Closing an energy window from both sides: 10 electrons in 8 orbitals of triplet molecular silicon dioxide

Triplet molecular silicon dioxide (O₂Si, SMILES O=[Si]=O, with its heavy atoms numbered from the left). It lies in the yz plane. We keep 10 electrons in 8 localized ROHF/6-31G* orbitals of the triplet, and freeze the other 20. Filled in the mean field: 1 = sp(O1), 2 = px(O1), 3 = px(O3), 4 = sp(Si). Half filled: 5 = p(O1), 6 = p(O3). Empty: 7 = px(Si), 8 = py(Si).

H = Σ h_pq E_pq + ½ Σ (pq|rs)(E_pq E_rs − δ_qr E_ps), where E_pq = a_p†a_q + b_p†b_q, and a and b annihilate up and down electrons. Our bounds are for this finite model, defined by these rounded integrals, with h_pq = h_qp, (pq|rs) = (qp|rs) = (rs|pq) and all others zero. Repulsion integrals under 10 were replaced by their mean field. All energies are in millihartree.
h11 = −4727, h22 = −4398, h33 = −3506, h44 = −3113, h55 = −4322, h66 = −3477, h77 = −2916, h88 = −2803, h14 = −2, h16 = −31, h18 = −81, h27 = 379, h37 = 108, h45 = 498, h46 = 219, h48 = 33, h56 = 125, h58 = 218, h68 = −14
(11|11) = 887, (11|22) = 675, (11|33) = 190, (11|44) = 259, (11|55) = 665, (11|66) = 202, (11|77) = 290, (11|88) = 297, (22|22) = 708, (22|33) = 213, (22|44) = 288, (22|55) = 626, (22|66) = 224, (22|77) = 325, (22|88) = 326, (33|33) = 708, (33|44) = 288, (33|55) = 224, (33|66) = 626, (33|77) = 325, (33|88) = 326, (44|44) = 404, (44|55) = 304, (44|66) = 304, (44|77) = 349, (44|88) = 359, (55|55) = 678, (55|66) = 238, (55|77) = 314, (55|88) = 335, (66|66) = 678, (66|77) = 314, (66|88) = 335, (77|77) = 368, (77|88) = 331, (88|88) = 363
(12|12) = 79, (15|15) = 81, (17|17) = 13, (25|25) = 32, (27|27) = 48, (28|28) = 10, (36|36) = 32, (37|37) = 48, (38|38) = 10, (45|45) = 55, (46|46) = 55, (47|47) = 53, (48|48) = 55, (57|57) = 10, (58|58) = 28, (67|67) = 10, (68|68) = 28, (78|78) = 18
(11|16) = 39, (11|23) = −11, (11|27) = −133, (11|37) = 17, (11|45) = −131, (11|46) = 19, (11|48) = −16, (11|56) = −20, (11|58) = −89, (11|68) = −22, (22|16) = 22, (22|18) = 17, (22|27) = −119, (22|37) = 21, (22|45) = −115, (22|46) = 21, (22|48) = −25, (22|56) = −16, (22|58) = −72, (22|68) = −26, (33|16) = −23, (33|27) = 21, (33|37) = −119, (33|45) = 21, (33|46) = −115, (33|48) = 25, (33|56) = −16, (33|58) = 26, (33|68) = 72, (44|18) = 15, (44|27) = 16, (44|37) = 16, (44|45) = 32, (44|46) = 32, (44|56) = 12, (44|58) = 12, (44|68) = −12, (55|16) = 21, (55|18) = 17, (55|27) = −102, (55|37) = 16, (55|45) = −123, (55|46) = 21, (55|48) = −16, (55|56) = −18, (55|58) = −79, (55|68) = −23, (66|16) = −25, (66|27) = 16, (66|37) = −102, (66|45) = 21, (66|46) = −123, (66|48) = 16, (66|56) = −18, (66|58) = 23, (66|68) = 79, (77|18) = 12, (77|27) = 11, (77|37) = 11, (77|45) = 10, (77|46) = 10, (88|15) = −14, (88|18) = 15
(12|17) = −30, (14|15) = −20, (15|18) = −18, (24|47) = 12, (27|45) = 36, (27|58) = 24, (34|47) = 12, (37|46) = 36, (37|68) = −24, (45|48) = 16, (45|56) = 10, (45|58) = 29, (46|48) = −16, (46|56) = 10, (46|68) = −29, (47|57) = 17, (47|67) = 17

We want a narrow window on the energy E of the lowest triplet. Is the lower bound or the trial state more at fault? The variational 2-RDM (two-electron reduced density matrix) lower bound, or bootstrap, is a semidefinite program. Its unknowns are the one- and two-body moments (expectation values), and it minimizes ⟨H⟩ under conditions that the true state meets. The moments that it finds, the minimizer, need not be those of any state. They can be taken real, and averaged over spin rotations and the changes of orbitals' signs that leave H unchanged. For an open shell, averaging over rotations makes the program smaller but the bound weaker. We start with the sum rules ⟨N⟩ = 10, ⟨E_pq N⟩ = 10⟨E_pq⟩ and ⟨S²⟩ = 2, and with ⟨O†O⟩ ≥ 0 for every O that removes two electrons (the P condition), adds two (Q) or moves one (G). At each step we try further conditions, going on to larger ones, up to a limit, if none gains much. We shortlist them by their results, and from that list keep the cheapest that gains at least two thirds as much as the best. We then try some larger trial states, and take the smallest that would gain more than that condition did. As if full CI were out of reach, we allow at most 1285 coefficients.

For orbital 1, say, n1 = E11, m1 = 2 − n1, q1 = n1 − 1, S1 is its spin, and z1, s1 and d1 project on zero, single and double occupation. A configuration lists the number of electrons in each orbital. The upper bound comes from a cheap configuration-interaction (CI) trial state, here CI in the configurations 22221100, 22111210, 21212110, 22201120, 22211101, 22201102 and 22021120, at −22776.265. Its main configurations, with their weights rounded down, are 22221100 95.8%, 21212110 1.4%, 22111210 1.3%, 22201120 0.51%, 22211101 0.47%, 22201102 0.21%. We start from the minimizer's likeliest configuration, and add others, now and later, in order of their gains in perturbation theory. Numbers are computed in floating point unless they are called proved. Proved bounds are rounded outwards. Unproved energies and gains can be off by 1 in their last digit, as we round them so that they add up. Working uses the printed numbers, an expectation value given without working uses the unrounded moments, and a 0 may be a small number rounded.

Step 1. P, Q and G give −22814.188, which leaves a gap of 37.923. We show a few of the moments, rounded, in units of 10⁻⁴. We mostly pick ones that differ a lot from the trial state's, or that a test below depends on.
moment | meaning | trial state | minimizer
d7 | px(Si) doubly occupied | 61 | 414
s5 | p(O1) singly occupied | 9852 | 8311
s6 | p(O3) singly occupied | 9860 | 8320
m2n7 | holes in px(O1) times electrons in px(Si) | 148 | 1514
m3n7 | holes in px(O3) times electrons in px(Si) | 180 | 1544
S3·S7 | spin correlation of px(O3) and px(Si) | −102 | −449
E73 | an electron from px(O3) to px(Si) | 0 | 1657
Against the trial state, the minimizer changes the terms of H that move no electrons by +102.90. Among the others, it saves most on moving an electron from px(O3) to px(Si) (−23.31), then an electron from px(O1) to px(Si) (−22.40), then an electron from sp(Si) to p(O3) (−10.92).

Erdahl's T1 condition is ⟨O†O + OO†⟩ ≥ 0 for any sum O of products of three annihilators. The three-body terms cancel. T2 is like T1, but for products of a creator followed by two annihilators. The negative eigenvalues of the whole T1 matrix, over spin orbitals, add up to −4284 in those units, with most weight on products of the orbitals 237 (13%), 347 (6%), 458 (6%) and 247 (5%). Those of T2 add up to −17997, led by 7†47 (4%), 7†37 (4%), 7†27 (4%) and 7†48 (4%).

To find the numbered tests, we scan thousands of simple inequalities at the minimizer, and pick a few that it breaks, favouring short ones with a large estimated gain.

(1) The spin of px(Si) can't pair fully with px(O1) and px(O3) at once. They have spin j ≤ 1, and its product with a spin ½ is at least −(j + 1)/2. So S7·(S2 + S3) ≥ −s7.
⟨s7 + S2·S7 + S3·S7⟩ = 683 + (−442) + (−449) = −208, which is impossible. The trial state gives 77. Mixing in 208/285 ≈ 73% of the trial state would repair it, so alone it can close at most that much of the gap.

(2) X = m2 + m3 − n7, or 4 less the electrons in px(O1), px(O3) and px(Si), takes integer values, so X² ≥ X.
⟨X⟩ = ⟨m2 + m3 − n7⟩ = 1627 + 1660 − 1512 = 1775
⟨X²⟩ = ⟨m2 + m3 + n7 + 2 z2 + 2 z3 + 2 d7 + 2 m2m3 − 2 m2n7 − 2 m3n7⟩ = 1627 + 1660 + 1512 + 2(73) + 2(78) + 2(414) + 2(665) − 2(1514) − 2(1544) = 1143
⟨½X(X − 1)⟩ = ½(1143) − ½(1775) = −316, which is impossible. The trial state gives 154. So alone it can close at most 316/470 ≈ 67% of the gap.

Three sets in braces give the orbitals for each of O's three factors. We can ask that a few orbitals have a positive reduced density matrix, with only the electron numbers and spins that the other orbitals can complete. Its higher moments are new unknowns, shared with any other condition on those orbitals. Three-positivity is ⟨O†O⟩ ≥ 0 for every O with terms of degree one and three, with the three-body moments as new unknowns.
A condition's cost is its number of Lagrange multipliers: one for an equation or inequality, and r(r + 1)/2 for each spin block with r rows, which makes 6304 for P, Q and G. Its least eigenvalue is that of its matrix at the current minimizer, in the moments' units, with a row for each distinct product of operators. Its gain is the rise in the bound when we add it and solve again. A density matrix has a row for each allowed state. Higher moments are chosen to make the least eigenvalue as large as possible, even where kept conditions share them.
To search for good orbitals for a type of condition, we estimate the gains of many choices, solve with up to three of the most promising, and list the best. Other candidates may just take the orbitals of a numbered test. In all we solve with 11 conditions, and list 7.
condition | cost | least eigenvalue | gain
(2) alone | 1 | – | 0.399
(1) alone | 1 | – | 0.439
(2) for every choice of orbitals | 56 | – | 0.399
T2 on {4,5,6,7}†{2,7}{3,7} | 484 | −127 | 1.200
density matrix of {2,3,4,7} | 879 | −5.2 | 4.210
three-positivity on {2,3,7} | 1094 | −70 | 1.205
T1 on {4,5,7}{3,4,6,8}{4,6,7,8} | 1621 | −117 | 2.339
We keep the density matrix of {2,3,4,7}, and the gap falls to 33.713.

We can also lower the upper bound. The trial state has 13 coefficients, one for each spin-adapted configuration, and we try some with more.
trial state | coefficients | fall in energy
the same CI with 22211200, 22212100, 20221120 and 22121110 added | 19 | 7.730
the same CI with 22211200, 22212100, 20221120, 22121110, 22211020, 22210120, 21220111 and 22121011 added | 27 | 9.814
multireference CISD (up to two electrons moved from 22221100 or 21212110) | 652 | 13.969
CISDT (up to three electrons moved from 22221100) | 894 | 14.565
We move to the same CI with 22211200, 22212100, 20221120 and 22121110 added, at −22783.995, and the gap falls to 25.983.

Step 2.
moment | meaning | trial state | minimizer
d8 | py(Si) doubly occupied | 21 | 132
m2 | holes in px(O1) | 240 | 1426
s5 | p(O1) singly occupied | 9684 | 8539
S5·S8 | spin correlation of p(O1) and py(Si) | 3 | −124
E72 | an electron from px(O1) to px(Si) | 202 | 1452

The negative eigenvalues of T1 add up to −2761, led by 456 (6%), 348 (5%), 248 (5%) and 568 (5%). Those of T2 add up to −12125, led by 7†48 (5%), 8†78 (3%), 8†68 (3%) and 8†48 (3%).

(3) The spin of py(Si) can't pair fully with p(O1) and p(O3) at once. They have spin j ≤ 1. So S8·(S5 + S6) ≥ −s8.
⟨s8 + S5·S8 + S6·S8⟩ = 107 + (−124) + (−128) = −145, which is impossible. The trial state gives 81.

(4) An odd number of electrons in p(O1) leaves a net spin. With Y = q5 and T = S5 + 2 S8, Y + 2Tz is odd, so its square is at least 1, and averaging over rotations gives 3Y² + 4T² ≥ 3.
⟨Y²⟩ = ⟨1 − s5⟩ = 10000 − 8539 = 1461
⟨T²⟩ = ⟨¾ s5 + 3 s8 + 4 S5·S8⟩ = ¾(8539) + 3(107) + 4(−124) ≈ 6229
⟨3Y² + 4T² − 3⟩ = 3(1461) + 4(6229) − 30000 = −701, which is impossible. The trial state gives 1008.

Braces limit O to some orbitals. Doublet or quartet limits O to that spin.
We solve with 11 conditions, and list 7.
condition | cost | least eigenvalue | gain
density matrix of {5,8} | 15 | −8.0 | 0.071
density matrix of {5,6,8} | 104 | −6.1 | 0.697
T1 on {4,5,6,8} | 220 | −128 | 0.481
density matrix of {4,5,6,8} | 879 | −5.6 | 4.332
three-positivity on {5,6,8} | 1094 | −37 | 0.488
quartet T2 on {1,4,5,6,8} | 1275 | −87 | 0.919
T1 on {4,5,7}{3,4,6,8}{4,6,7,8} | 1621 | −112 | 1.317
We keep the density matrix of {4,5,6,8}, and the gap falls to 21.651.

trial state | coefficients | fall in energy
CISD (up to two electrons moved from 22221100) | 298 | 5.560
CI with at most two singly occupied orbitals | 420 | −17.671
multireference CISD (up to two electrons moved from 22221100, 22111210 or 21212110) | 869 | 6.807
CI with at most four singly occupied orbitals | 1260 | 6.911
We move to CISD (up to two electrons moved from 22221100), at −22789.555, and the gap falls to 16.091.

Step 3.
moment | meaning | trial state | minimizer
m2 | holes in px(O1) | 377 | 1218
m3 | holes in px(O3) | 407 | 1241
z1 | sp(O1) empty | 2 | 11
S3·S5 | spin correlation of px(O3) and p(O1) | −26 | 140
E72 | an electron from px(O1) to px(Si) | 1075 | 1399
Against the trial state, the minimizer changes the terms of H that move no electrons by +54.98. Among the others, it saves most on moving an electron from px(O1) to px(Si) (−9.43), then an electron from sp(Si) to p(O3) (−9.24), then an electron from px(O3) to px(Si) (−9.14).

The negative eigenvalues of T1 add up to −1783, led by 477 (9%), 447 (6%), 457 (5%) and 467 (5%). Those of T2 add up to −8255, led by 4†47 (6%), 7†48 (5%), 6†47 (2%) and 5†47 (2%).

(5) Let T = S2 + S3 + S7, the spin of px(O1), px(O3) and px(Si), and R = S − T. They must couple to spin 1, so T·S = ½(S² + T² − R²) is 0 if T² = 0, and otherwise has these ranges: T² = ¾, −½ to 1; T² = 2, −1 to 2; T² = 15/4, −3/2 to 5/2. So 4 T² − 3 T·S ≥ 0.
⟨T²⟩ = ⟨¾ s2 + ¾ s3 + ¾ s7 + 2 S2·S3 + 2 S2·S7 + 2 S3·S7⟩ = ¾(1120) + ¾(1135) + ¾(983) + 2(111) + 2(−386) + 2(−394) = 1090.5
⟨T·R⟩ = ⟨S1·S2 + S2·S4 + S2·S5 + S2·S6 + S2·S8 + S1·S3 + S3·S4 + S3·S5 + S3·S6 + S3·S8 + S1·S7 + S4·S7 + S5·S7 + S6·S7 + S7·S8⟩ = 0 + (−33) + 55 + 134 + 20 + 2 + (−37) + 140 + 59 + 22 + 1 + 117 + 107 + 102 + (−2) = 687
With T·S = T² + T·R, ⟨4 T² − 3 T·S⟩ = ⟨T² − 3 T·R⟩ = 1090.5 − 3(687) = −970.5, which is impossible. The trial state gives 110.

(6) An odd number of electrons in p(O3) leaves a net spin. With Y = q6 and T = 2 S1 + S6, Y + 2Tz is odd, so 3Y² + 4T² ≥ 3.
⟨Y²⟩ = ⟨1 − s6⟩ = 10000 − 8777 = 1223
⟨T²⟩ = ⟨3 s1 + ¾ s6 + 4 S1·S6⟩ = 3(1) + ¾(8777) + 4(−9) ≈ 6550
⟨3Y² + 4T² − 3⟩ = 3(1223) + 4(6550) − 30000 = −131, which is impossible. The trial state gives 8.9.

We solve with 20 conditions, and list 9. From a long list like this one we also drop some at random, but never the best of all.
condition | cost | least eigenvalue | gain
(5) alone | 1 | – | 0.514
(6) alone | 1 | – | 0.038
(5) for every choice of orbitals | 56 | – | 0.514
three-positivity on {1,6,8} | 1094 | −6.4 | 0.130
T1 on {4,5,7}{3,4,6,8}{4,6,7,8} | 1621 | −102 | 0.823
T1 on {7,8}{2,4,6,7,8}{3,4,5,6,7,8} | 2229 | −116 | 1.357
T1 on {2,4,5,6,7,8} | 2695 | −122 | 1.275
T1 on {2,4,6,7}{3,4,7,8}{3,4,5,6,7,8} | 4656 | −149 | 2.114
all of T1 | 15792 | −170 | 3.142
We keep T1 on {2,4,6,7}{3,4,7,8}{3,4,5,6,7,8}, and the gap falls to 13.977.

trial state | coefficients | fall in energy
the same CI with 22011220, 20212120 and 22011121 added | 303 | 0.787
the same CI with 22011220, 20212120, 22011121, 20211121, 02212120, 22101211, 20220121 and 22021021 added | 312 | 1.019
multireference CISD (up to two electrons moved from 22221100 or 22111210) | 652 | 0.651
multireference CISD (up to two electrons moved from 22221100, 22111210 or 21212110) | 869 | 1.247
The condition gained more, so the trial state stays.

Step 4.
moment | meaning | trial state | minimizer
m2 | holes in px(O1) | 377 | 1330
m3 | holes in px(O3) | 407 | 1344
z1 | sp(O1) empty | 2 | 11
S1·S6 | spin correlation of sp(O1) and p(O3) | 0 | −11
E73 | an electron from px(O3) to px(Si) | 1175 | 1466

The negative eigenvalues of T1 add up to −340, led by 477 (16%), 377 (7%), 358 (7%) and 277 (7%). Those of T2 add up to −3453, led by 7†48 (3%), 4†47 (3%), 5†37 (2%) and 3†27 (2%).

(7) W = 3 S1·S6 + 2 S1·S8 vanishes unless sp(O1) has an unpaired electron. If only orbital 6 has one too, W ≥ −9/4, and if only 8 has, W ≥ −3/2. If both have, W is 5/4 in the quartet and −5/4 ± ½√7 in the doublets. So, rounding down, W ≥ −(21/8) s1.
⟨(21/8) s1 + 3 S1·S6 + 2 S1·S8⟩ = (21/8)(2) + 3(−11) + 2(−5) ≈ −38, which is impossible. The trial state gives 1.9.

We solve with 8 conditions, and list 7.
condition | cost | least eigenvalue | gain
(7) alone | 1 | – | 0.054
(7) for every choice of orbitals | 336 | – | 0.055
density matrix of {1,5,6,8} | 879 | −0.23 | 0.341
quartet T2 on {1,4,5,6,7}†{1,3,4,5,6,7,8}{2,3,4,5,6,7,8} | 9870 | −9.9 | 0.149
quartet T2 on {1,2,4,5,6,7,8} | 10878 | −11 | 0.151
all of T1 | 15792 | −47 | 1.028
T2 on {2,3,4,5,6,7}†{2,3,4,7}{2,3,4,5,6,7} | 22098 | −99 | 1.247
We keep all of T1, and the gap falls to 12.949.

trial state | coefficients | fall in energy
the same CI with 22011220, 20212120, 22011121, 20211121, 02212120, 22101211, 20220121 and 22021021 added | 312 | 1.019
multireference CISD (up to two electrons moved from 22221100, 22111210 or 21212110) | 869 | 1.247
CISDT (up to three electrons moved from 22221100) | 894 | 1.275
CI with at most four singly occupied orbitals | 1260 | 1.351
We move to multireference CISD (up to two electrons moved from 22221100, 22111210 or 21212110), at −22790.802, and the gap falls to 11.702.

We stop here, at our limit of four steps.

T2′ extends T2 by letting each of its two squares add its own single annihilators, on any of the same orbitals, to O.
These four additions cost 22206. Leaving out each addition in turn would lose 2.216, 2.278, 0.000 and 1.028. So T1 on {2,4,6,7}{3,4,7,8}{3,4,5,6,7,8} could now be dropped. For comparison, with the last trial state, P, Q and G would leave 15.945 with all of T1 at a cost of 15792, or 3.793 with all of T2′ at a cost of 164856.

For the member of the multiplet with Sz = S, which S₊ annihilates, instead of the average over rotations, P, Q and G alone would cost 18200 and leave an energy gap of 9.858.

For the conditions that we kept, the Lagrange multipliers write H as a constant plus terms with nonnegative expectation values (a sum-of-squares certificate, too long to print). Rounding them and the trial state, checking in exact arithmetic and rounding the result outwards proves −22802.504 ≤ E ≤ −22790.801.
Evaluating the certificate in the trial state shows where the remaining gap is, rounded so as to add up: 0.206 in P, 1.134 in Q, 5.844 in G, 0.971 in the density matrix of {2,3,4,7}, 0.542 in the density matrix of {4,5,6,8} and 3.005 in all of T1. The other condition has under 0.001. Full CI, which is affordable here, gives −22790.945, so 0.143 of the gap is the trial state's own error.